Temple's inequality by Wick ordering in two dimensions

(a) A particle in two dimensions has H = −∇² + V with V = y⁴/5 − xy²/4 + x² + y² (ħ²/2m = 1). E₀ is its lowest energy. Enclose E₀ from the mean and variance of H in a Gaussian.
(b) As in (a), with V = y⁴/4 − xy²/4 + x² + y².
(c) As in (a), with V = y⁴/2 − xy²/4 + x² + y².

Bounds are rounded outwards (lower ones down, upper ones up), and energy variances are rounded up. Gaps and percentages come from the rounded numbers as printed.

(a) The ground state is unchanged by every reversal of coordinates that keeps V; let E₁ be the next such level. With V₀ = 81x²/100 + 121y²/100,
  V − V₀ = (1/5)(y² − 5x/8 − 5/8)² + (179/1600)(x − 125/179)² + y²/25 − 95/716
V₀'s first such excited state is the one that grows as x times its Gaussian, at 9/10 + 11/10 + 9/5 = 19/5, so E₁ ≥ 19/5 − 95/716 > 18/5 = ρ. If E₁ ≥ ρ, then (H − E₀)(H − ρ) ≥ 0, so a state of mean energy η < ρ and variance σ² gives Temple's bounds η − σ²/(ρ − η) ≤ E₀ ≤ η.

If a Gaussian φ² gives x the variance α, the Wick powers :x²: = x² − α, :x³: = x³ − 3αx and :x⁴: = x⁴ − 6αx² + 3α² are orthogonal, with ⟨(:xⁿ:)²⟩ = n!αⁿ. Mixed powers are their products. In them, the constant term of Hφ/φ is η and the rest gives σ².

Take φ = e^(−x²/2 − 3y²/4), with variances (1/2, 1/3). Then
  Hφ/φ = y⁴/5 − xy²/4 − 5y²/4 + 5/2
    = (1/5):y⁴: − (1/4):xy²: − (17/20):y²: − (1/12):x: + 43/20
  σ² = (1/5)²(8/27) + (1/4)²(1/9) + (17/20)²(2/9) + (1/12)²(1/2) ≤ 0.183
with 88% of that from :y²:. So η = 43/20 and E₀ ≥ 43/20 − 0.183/(18/5 − 43/20) = 5869/2900 > 2.023.

Take φ = e^(−x²/2 − 3y²/5), with variances (1/2, 5/12). Then
  Hφ/φ = y⁴/5 − xy²/4 − 11y²/25 + 11/5
    = (1/5):y⁴: − (1/4):xy²: + (3/50):y²: − (5/48):x: + 509/240
  σ² = (1/5)²(625/864) + (1/4)²(25/144) + (3/50)²(25/72) + (5/48)²(1/2) ≤ 0.0465
with 62% of that from :y⁴:. So η = 509/240 and E₀ ≥ 509/240 − 0.0465/(18/5 − 509/240) > 2.089.

So 2.089 ≤ E₀ ≤ 2.121, a gap of 1.5% of the zero-point energy. Numerically (uncertified) E₀ ≈ 2.1142. On the same scale the lower bounds 2.023 and 2.089 miss it by 4.3% and 1.2%, and the upper bounds 2.150 and 2.121 by 1.7% and 0.32%.

(b) With V₀ = 81x²/100 + 121y²/100,
  V − V₀ = (1/4)(y² − x/2 − 1/2)² + (51/400)(x − 25/51)² + y²/25 − 19/204
V₀'s first such excited state is the one that grows as x times its Gaussian, at 9/10 + 11/10 + 9/5 = 19/5, so E₁ ≥ 19/5 − 19/204 > 37/10 = ρ.

Take φ = e^(−x²/2 − 3y²/4), with variances (1/2, 1/3). Then
  Hφ/φ = y⁴/4 − xy²/4 − 5y²/4 + 5/2
    = (1/4):y⁴: − (1/4):xy²: − (3/4):y²: − (1/12):x: + 13/6
  σ² = (1/4)²(8/27) + (1/4)²(1/9) + (3/4)²(2/9) + (1/12)²(1/2) ≤ 0.154
with 81% of that from :y²:. So η = 13/6 and E₀ ≥ 13/6 − 0.154/(37/10 − 13/6) = 14257/6900 > 2.066.

Take φ = e^(−x²/2 − 2y²/3), with variances (1/2, 3/8). Then
  Hφ/φ = y⁴/4 − xy²/4 − 7y²/9 + 7/3
    = (1/4):y⁴: − (1/4):xy²: − (31/144):y²: − (3/32):x: + 1649/768
  σ² = (1/4)²(243/512) + (1/4)²(9/64) + (31/144)²(9/32) + (3/32)²(1/2) ≤ 0.0559
with 53% of that from :y⁴:. So η = 1649/768 and E₀ ≥ 1649/768 − 0.0559/(37/10 − 1649/768) > 2.111.

So 2.111 ≤ E₀ ≤ 2.148, a gap of 1.7% of the zero-point energy. Numerically (uncertified) E₀ ≈ 2.1381. On the same scale the lower bounds 2.066 and 2.111 miss it by 3.4% and 1.3%, and the upper bounds 2.167 and 2.148 by 1.4% and 0.46%.

(c) With V₀ = 81x²/100 + 121y²/100,
  V − V₀ = (1/2)(y² − x/4 − 1/4)² + (127/800)(x − 25/127)² + y²/25 − 19/508
V₀'s first such excited state is the one that grows as x times its Gaussian, at 9/10 + 11/10 + 9/5 = 19/5, so E₁ ≥ 19/5 − 19/508 > 37/10 = ρ.

Take φ = e^(−x²/2 − 3y²/4), with variances (1/2, 1/3). Then
  Hφ/φ = y⁴/2 − xy²/4 − 5y²/4 + 5/2
    = (1/2):y⁴: − (1/4):xy²: − (1/4):y²: − (1/12):x: + 9/4
  σ² = (1/2)²(8/27) + (1/4)²(1/9) + (1/4)²(2/9) + (1/12)²(1/2) ≤ 0.0984
with 75% of that from :y⁴:. So η = 9/4 and E₀ ≥ 9/4 − 0.0984/(37/10 − 9/4) = 31641/14500 > 2.182.

So 2.182 ≤ E₀ ≤ 2.250, a gap of 3.0% of the zero-point energy. Numerically (uncertified) E₀ ≈ 2.2390. On the same scale the lower bound misses it by 2.5%, and the upper by 0.49%.